Deep tunnelling of CD₃ in 3-bromo-2-methylpropene

The CD₃ group of 3-bromo-2-methylpropene (SMILES C=C(C)CBr), with the dihedral Br–C–C–C(also bonded to H and H) near 115°, turns about its C–C bond. In cm⁻¹, on 2π-periodic functions,

H = −2.69 d²/dφ² + V, V = 638(1 − cos 3φ)/2 − 21(1 − cos 6φ)/2.

V was fitted to MP2/def2-TZVP energies along a relaxed scan, and F = 2.69 comes from the reduced moment of inertia; the rounded numbers define H.

The ground state, of energy E₀, has period 2π/3. The lowest level whose state gains a phase exp(2πi/3) over that angle lies higher by δ. Bound δ without subtracting two energies. All claims are about this model, not about experiment.

Bounds on E₀, δ and the integrals M and R are rounded outwards (lower ones down, upper ones up), but the tabulated q± and ψ± to the nearest. Ratios, percentages and bounds on δ come from the printed numbers.

Put θ = 3φ, let ψ be the ground state, and write M = ∫ψ² dθ and R = ∫ψ⁻² dθ over one period. Write the other state as fψ, with f(θ + 2π) = exp(2πi/3)f(θ). Then δ = min 24.21∫ψ²|f′|²/∫ψ²|f|². Over any period f changes by √3|f|, so by Cauchy–Schwarz 3|f|² ≤ R∫ψ²|f′|², and δ ≥ 72.63/(MR). Since 4·21 < 638, V rises all the way from θ = 0 to π, and ψ falls. Now try f = 1 + (exp(2πi/3) − 1)t, with t(θ) = R⁻¹∫₀^θ ψ⁻². It has |f|² = 1 − 3t(1 − t), and ψ²t ≤ θ/R up to π, so ∫ψ²|f|² ≥ M − 3π²/R and δ ≤ 72.63/(MR − 3π²).

A rough E₀ is enough. With c = cos θ, exp(2.3c) has local energy 169.9291 − 263.317c + 149.0709c² ≥ 53.6, which is Barta's lower bound. The state cos^8(θ/2) has ⟨c⟩ = 8/9 and energy 24.21·8²/60 + 638/18 − 21·17/(9·10) ≈ 25.82 + 35.44 − 3.97. So 53.6 ≤ E₀ ≤ 57.4.

Start at the barrier top with ψ = 1, ψ′ = 0, and follow ψ″ = qψ, q = (V − E₀)/24.21, into the well. By Sturm's comparison a larger q makes ψ larger. On 4 steps of 45°, use q₊ = (max V − 53.6)/24.21 or q₋ = (min V − 57.4)/24.21, with values of ψ± at each step's end:

θ | V | q₋ | q₊ | ψ₋ | ψ₊
180° to 135° | 638.0 to 534.1 | 19.69 | 24.14 | 16.3 | 23.7
135° to 90° | 534.1 to 298.0 | 9.938 | 19.85 | 233 | 824
90° to 45° | 298.0 to 82.9 | 1.055 | 10.10 | 957 | 12000
45° to 0° | 82.9 to 0.0 | −2.371 | 1.212 | held | 50600

The first entries are cosh(4.437π/4) and cosh(4.913π/4). ψ₋ is held constant from the step on which it would turn down, since the true ψ keeps rising. Integrating exactly, M ≤ 2∫ψ₊² ≤ 1.61×10⁹ and R ≤ 2∫ψ₋⁻² ≤ 0.451, which already proves δ ≥ 1.00×10⁻⁷ cm⁻¹. The table refines the steps, and its starred rows use 56.987 ≤ E₀ ≤ 56.988, from 11 plane waves and a Schur complement.

steps | M | R | δ | upper/lower | time
4 | [2020000, 1.61×10⁹] | [0.407, 0.451] | [1.00×10⁻⁷, 8.84×10⁻⁵] | 880 | 1 ms
20 | [4.30×10⁷, 1.77×10⁸] | [0.4077, 0.4116] | [9.96×10⁻⁷, 4.15×10⁻⁶] | 4.2 | 3 ms
100 | [7.25×10⁷, 1.08×10⁸] | [0.4082, 0.4100] | [1.64×10⁻⁶, 2.46×10⁻⁶] | 1.50 | 8 ms
500 | [8.03×10⁷, 9.71×10⁷] | [0.4083, 0.4098] | [1.82×10⁻⁶, 2.22×10⁻⁶] | 1.22 | 40 ms
2500 | [8.20×10⁷, 9.51×10⁷] | [0.4083, 0.4098] | [1.86×10⁻⁶, 2.17×10⁻⁶] | 1.17 | 200 ms
2500* | [8.326×10⁷, 8.413×10⁷] | [0.409598, 0.409616] | [2.107×10⁻⁶, 2.130×10⁻⁶] | 1.011 | 200 ms
20000* | [8.364×10⁷, 8.376×10⁷] | [0.4096061, 0.4096087] | [2.1169×10⁻⁶, 2.1201×10⁻⁶] | 1.0015 | 1.6 s

At 2500 steps the rough E₀ accounts for 93% of ln(upper/lower). In the end E₀ is known to 0.001 cm⁻¹ and δ to 3.2×10⁻⁹, or 0.15% of itself; subtraction would need both levels to 11 digits (uncertified, it gives 2.1186×10⁻⁶). Half a tunnelling period of the CD₃ group in 3-bromo-2-methylpropene is about 7.9×10⁻⁶ s. Mathieu's deep-well formula 145.26·√(2/π)·s^(3/4)·exp(−4√s), with s = 638/24.21 ≈ 26.3527 and the term −21(1 − cos 6φ)/2 ignored, gives 1.63×10⁻⁶, or 0.770 times the lower bound.

Gaps and ratios use the printed bounds unless stated. Intermediate decimals and uncertified values are each rounded from full precision. The final bounds are the row with 20000 steps, and the worked staircase is the first row.